Deep tunnelling of CD₃ in 3-methoxypyridine

The CD₃ group of 3-methoxypyridine (SMILES COc1cccnc1), with the dihedral C(also bonded to H and N)–C–O–C near 5°, turns about its C–O bond. In cm⁻¹, on 2π-periodic functions,

H = −2.72 d²/dφ² + V, V = 1288(1 − cos 3φ)/2 − 299(1 − cos 6φ)/2.

V was fitted to MP2/def2-TZVP energies along a relaxed scan, and F = 2.72 comes from the reduced moment of inertia; the rounded numbers define H.

The ground state, of energy E₀, has period 2π/3. The lowest level whose state gains a phase exp(2πi/3) over that angle lies higher by δ. Bound δ without subtracting two energies. All claims are about this model, not about experiment.

Bounds on E₀, δ and the integrals M and R are rounded outwards (lower ones down, upper ones up), but the tabulated q± and ψ± to the nearest. Ratios, percentages and bounds on δ come from the printed numbers.

Put θ = 3φ, let ψ be the ground state, and write M = ∫ψ² dθ and R = ∫ψ⁻² dθ over one period. Write the other state as fψ, with f(θ + 2π) = exp(2πi/3)f(θ). Then δ = min 24.48∫ψ²|f′|²/∫ψ²|f|². Over any period f changes by √3|f|, so by Cauchy–Schwarz 3|f|² ≤ R∫ψ²|f′|², and δ ≥ 73.44/(MR). Since 4·299 < 1288, V rises all the way from θ = 0 to π, and ψ falls. Now try f = 1 + (exp(2πi/3) − 1)t, with t(θ) = R⁻¹∫₀^θ ψ⁻². It has |f|² = 1 − 3t(1 − t), and ψ²t ≤ θ/R up to π, so ∫ψ²|f|² ≥ M − 3π²/R and δ ≤ 73.44/(MR − 3π²).

A rough E₀ is enough. With c = cos θ, exp(1.5c) has local energy 289.92 − 607.28c + 354.08c² ≥ 29.5, which is Barta's lower bound. The state cos^8(θ/2) has ⟨c⟩ = 8/9 and energy 24.48·8²/60 + 1288/18 − 299·17/(9·10) ≈ 26.11 + 71.56 − 56.48. So 29.5 ≤ E₀ ≤ 41.2.

Start at the barrier top with ψ = 1, ψ′ = 0, and follow ψ″ = qψ, q = (V − E₀)/24.48, into the well. By Sturm's comparison a larger q makes ψ larger. On 8 steps of 22.5°, use q₊ = (max V − 29.5)/24.48 or q₋ = (min V − 41.2)/24.48, with values of ψ± at each step's end:

θ | V | q₋ | q₊ | ψ₋ | ψ₊
180° to 157.5° | 1288.0 to 1195.2 | 47.14 | 51.41 | 7.45 | 8.38
157.5° to 135° | 1195.2 to 949.9 | 37.12 | 47.62 | 86.2 | 128
135° to 112.5° | 949.9 to 635.2 | 24.27 | 37.60 | 666 | 1510
112.5° to 90° | 635.2 to 345.0 | 12.41 | 24.74 | 3160 | 11900
90° to 67.5° | 345.0 to 142.3 | 4.132 | 12.89 | 9170 | 57600
67.5° to 45° | 142.3 to 39.1 | −0.08484 | 4.609 | 17300 | 172000
45° to 22.5° | 39.1 to 5.2 | −1.469 | 0.3931 | 23100 | 339000
22.5° to 0° | 5.2 to 0.0 | −1.683 | −0.9913 | held | 484000

The first entries are cosh(6.866π/8) and cosh(7.170π/8). ψ₋ is held constant from the step on which it would turn down, since the true ψ keeps rising. Integrating exactly, M ≤ 2∫ψ₊² ≤ 2.02×10¹¹ and R ≤ 2∫ψ₋⁻² ≤ 0.292, which already proves δ ≥ 1.24×10⁻⁹ cm⁻¹. The table refines the steps, and its starred rows use 41.04 ≤ E₀ ≤ 41.041, from 13 plane waves and a Schur complement.

steps | M | R | δ | upper/lower | time
8 | [9.27×10⁸, 2.02×10¹¹] | [0.278, 0.292] | [1.24×10⁻⁹, 2.85×10⁻⁷] | 230 | 2 ms
20 | [4.39×10⁹, 4.68×10¹⁰] | [0.2791, 0.2827] | [5.55×10⁻⁹, 6.00×10⁻⁸] | 11 | 2 ms
100 | [9.84×10⁹, 2.13×10¹⁰] | [0.2794, 0.2812] | [1.22×10⁻⁸, 2.68×10⁻⁸] | 2.2 | 7 ms
500 | [1.15×10¹⁰, 1.82×10¹⁰] | [0.2795, 0.2810] | [1.43×10⁻⁸, 2.29×10⁻⁸] | 1.60 | 40 ms
2500 | [1.19×10¹⁰, 1.77×10¹⁰] | [0.2796, 0.2810] | [1.47×10⁻⁸, 2.21×10⁻⁸] | 1.50 | 200 ms
2500* | [1.199×10¹⁰, 1.220×10¹⁰] | [0.280915, 0.280928] | [2.142×10⁻⁸, 2.181×10⁻⁸] | 1.018 | 200 ms
20000* | [1.2082×10¹⁰, 1.2108×10¹⁰] | [0.2809205, 0.2809223] | [2.1591×10⁻⁸, 2.1638×10⁻⁸] | 1.0022 | 1.4 s

At 2500 steps the rough E₀ accounts for 96% of ln(upper/lower). In the end E₀ is known to 0.001 cm⁻¹ and δ to 4.7×10⁻¹¹, or 0.22% of itself; subtraction would need both levels to 13 digits (uncertified, it gives 2.1614×10⁻⁸). Half a tunnelling period of the CD₃ group in 3-methoxypyridine is about 0.00077 s. Mathieu's deep-well formula 146.88·√(2/π)·s^(3/4)·exp(−4√s), with s = 1288/24.48 ≈ 52.6144 and the term −299(1 − cos 6φ)/2 ignored, gives 5.74×10⁻¹⁰, or 0.0266 times the lower bound.

Gaps and ratios use the printed bounds unless stated. Intermediate decimals and uncertified values are each rounded from full precision. The final bounds are the row with 20000 steps, and the worked staircase is the first row.